A contact force in a linear-plus-cubic potential

(a) A particle on the line has H = −d²/dx² + δ(x) + V with V = |x|³/4 + |x|/2 (ħ²/2m = 1). Enclose its lowest energy E₀.
(b) As in (a), with H = −d²/dx² + 2δ(x) + V.

Bounds are rounded outwards (lower ones down, upper ones up). Gaps and percentages come from the rounded numbers as printed.

(a) The ground state is even, so work on x > 0. The energy is ∫(ψ′² + Vψ²) + (1/2)ψ(0)². Completing the square with any W gives ∫((ψ′ + Wψ)² + Uψ²), with U = V + W′ − W², plus a boundary term. The boundary term is (W(0) + 1/2)ψ(0)², so W(0) = −1/2 gives E₀ ≥ inf U.

With W = ax − 1/2, inf U is largest near a = 1.13. For W = 9x/8 − 1/2, U = x³/4 + x/2 + 9/8 − (81x²/64 − 9x/8 + 1/4), and
  U − 7/8 = x³/4 − 81x²/64 + 13x/8 = (1/4)x(x − 81/32)² + 95x/4096 ≥ 0
so E₀ ≥ 7/8 = 0.875.

With W = ax/(x + 2) − 1/2, inf U is largest near a = 2.96. For W = 14x/(5(x + 2)) − 1/2, U = x³/4 + x/2 + 28/(5(x + 2)²) − (23x − 10)²/(100(x + 2)²), and
  (x + 2)²(U − 57/50) = x⁵/4 + x⁴ + 3x³/2 − 443x²/100 + 51x/25 + 1/25 = (x − 4/5)²(x³/4 + 343x²/256 + 107x/32 + 1/16) + 77x⁴/1280 + 7x³/50 ≥ 0
so E₀ ≥ 57/50 = 1.14.

Upper bound. In this form of the energy a trial state needs no condition at 0. Take ψ = (1 + 5x/2)φ with φ = e^(−3x/2), so that ψ′/φ = 1 − 15x/4. Averaging over the normalized φ², ⟨xⁿ⁺¹⟩/⟨xⁿ⟩ = (n + 1)/3, so ⟨x⟩ = 1/3, ⟨x²⟩ = 2/9, ⟨x³⟩ = 2/9, ⟨x⁴⟩ = 8/27 and ⟨x⁵⟩ = 40/81. Then
  norm = ⟨25x²/4 + 5x + 1⟩ = 25/18 + 5/3 + 1 = 73/18
  kinetic = ⟨225x²/16 − 15x/2 + 1⟩ = 25/8 − 5/2 + 1 = 13/8
  potential = ⟨25x⁵/16 + 5x⁴/4 + 27x³/8 + 5x²/2 + x/2⟩ = 125/162 + 10/27 + 3/4 + 5/9 + 1/6 = 847/324
Also ψ(0)²/∫φ² = 3, so E₀ ≤ (13/8 + 847/324 + 3/2)/(73/18) = 3719/2628 < 1.416.

Take ψ = (1 + 5x/2 + 9x²/2)φ with φ = e^(−9x/4), so that ψ′/φ = −81x²/8 + 27x/8 + 1/4. Averaging over the normalized φ², ⟨xⁿ⁺¹⟩/⟨xⁿ⟩ = 2(n + 1)/9, so ⟨x⟩ = 2/9, ⟨x²⟩ = 8/81, ⟨x³⟩ = 16/243, ⟨x⁴⟩ = 128/2187, ⟨x⁵⟩ = 1280/19683, ⟨x⁶⟩ = 5120/59049 and ⟨x⁷⟩ = 71680/531441. Then
  norm = ⟨81x⁴/4 + 45x³/2 + 61x²/4 + 5x + 1⟩ = 32/27 + 40/27 + 122/81 + 10/9 + 1 = 509/81
  kinetic = ⟨6561x⁴/64 − 2187x³/32 + 405x²/64 + 27x/16 + 1/16⟩ = 6 − 9/2 + 5/8 + 3/8 + 1/16 = 41/16
  potential = ⟨81x⁷/16 + 45x⁶/8 + 223x⁵/16 + 25x⁴/2 + 63x³/8 + 5x²/2 + x/2⟩ = 4480/6561 + 3200/6561 + 17840/19683 + 1600/2187 + 14/27 + 20/81 + 1/9 = 72533/19683
Also ψ(0)²/∫φ² = 9/2, so E₀ ≤ (41/16 + 72533/19683 + 9/4)/(509/81) < 1.353.

So 1.140 ≤ E₀ ≤ 1.353, a gap of 16% of the zero-point energy. Numerically (uncertified) E₀ ≈ 1.3323. On the same scale the lower bounds 0.875 and 1.140 miss it by 34% and 14%, and the upper bounds 1.416 and 1.353 by 6.3% and 1.6%.

(b) The energy is ∫(ψ′² + Vψ²) + ψ(0)². The boundary term is (W(0) + 1)ψ(0)², so W(0) = −1 gives E₀ ≥ inf U.

With W = ax − 1, inf U is largest near a = 1.33. For W = 4x/3 − 1, U = x³/4 + x/2 + 4/3 − (16x²/9 − 8x/3 + 1), and
  U − 1/3 = x³/4 − 16x²/9 + 19x/6 = (1/4)x(x − 32/9)² + x/162 ≥ 0
so E₀ ≥ 1/3 > 0.33.

With W = ax/(x + 2) − 1, inf U is largest near a = 4.68. For W = 14x/(3(x + 2)) − 1, U = x³/4 + x/2 + 28/(3(x + 2)²) − (11x − 6)²/(9(x + 2)²), and
  (x + 2)²(U − 4/3) = x⁵/4 + x⁴ + 3x³/2 − 115x²/9 + 34x/3 = x(x − 4/3)²(x²/4 + 5x/3 + 3/2) + 4x(x − 317/216)² + 599x/11664 ≥ 0
so E₀ ≥ 4/3 > 1.33.

Upper bound. Take ψ = (1 + 7x/2)φ with φ = e^(−3x/2), so that ψ′/φ = 2 − 21x/4. Averaging over the normalized φ², ⟨xⁿ⁺¹⟩/⟨xⁿ⟩ = (n + 1)/3, so ⟨x⟩ = 1/3, ⟨x²⟩ = 2/9, ⟨x³⟩ = 2/9, ⟨x⁴⟩ = 8/27 and ⟨x⁵⟩ = 40/81. Then
  norm = ⟨49x²/4 + 7x + 1⟩ = 49/18 + 7/3 + 1 = 109/18
  kinetic = ⟨441x²/16 − 21x + 4⟩ = 49/8 − 7 + 4 = 25/8
  potential = ⟨49x⁵/16 + 7x⁴/4 + 51x³/8 + 7x²/2 + x/2⟩ = 245/162 + 14/27 + 17/12 + 7/9 + 1/6 = 1423/324
Also ψ(0)²/∫φ² = 3, so E₀ ≤ (25/8 + 1423/324 + 3)/(109/18) = 6815/3924 < 1.74.

Take ψ = (1 + 3x + 4x²)φ with φ = e^(−2x), so that ψ′/φ = −8x² + 2x + 1. Averaging over the normalized φ², ⟨xⁿ⁺¹⟩/⟨xⁿ⟩ = (n + 1)/4, so ⟨x⟩ = 1/4, ⟨x²⟩ = 1/8, ⟨x³⟩ = 3/32, ⟨x⁴⟩ = 3/32, ⟨x⁵⟩ = 15/128, ⟨x⁶⟩ = 45/256 and ⟨x⁷⟩ = 315/1024. Then
  norm = ⟨16x⁴ + 24x³ + 17x² + 6x + 1⟩ = 3/2 + 9/4 + 17/8 + 3/2 + 1 = 67/8
  kinetic = ⟨64x⁴ − 32x³ − 12x² + 4x + 1⟩ = 6 − 3 − 3/2 + 1 + 1 = 7/2
  potential = ⟨4x⁷ + 6x⁶ + 49x⁵/4 + 27x⁴/2 + 35x³/4 + 3x² + x/2⟩ = 315/256 + 135/128 + 735/512 + 81/64 + 105/128 + 3/8 + 1/8 = 3229/512
Also ψ(0)²/∫φ² = 4, so E₀ ≤ (7/2 + 3229/512 + 4)/(67/8) = 7069/4288 < 1.65.

So 1.33 ≤ E₀ ≤ 1.65, a gap of 20% of the zero-point energy. Numerically (uncertified) E₀ ≈ 1.611. On the same scale the lower bounds 0.33 and 1.33 miss it by 80% and 17%, and the upper bounds 1.74 and 1.65 by 8.0% and 2.4%.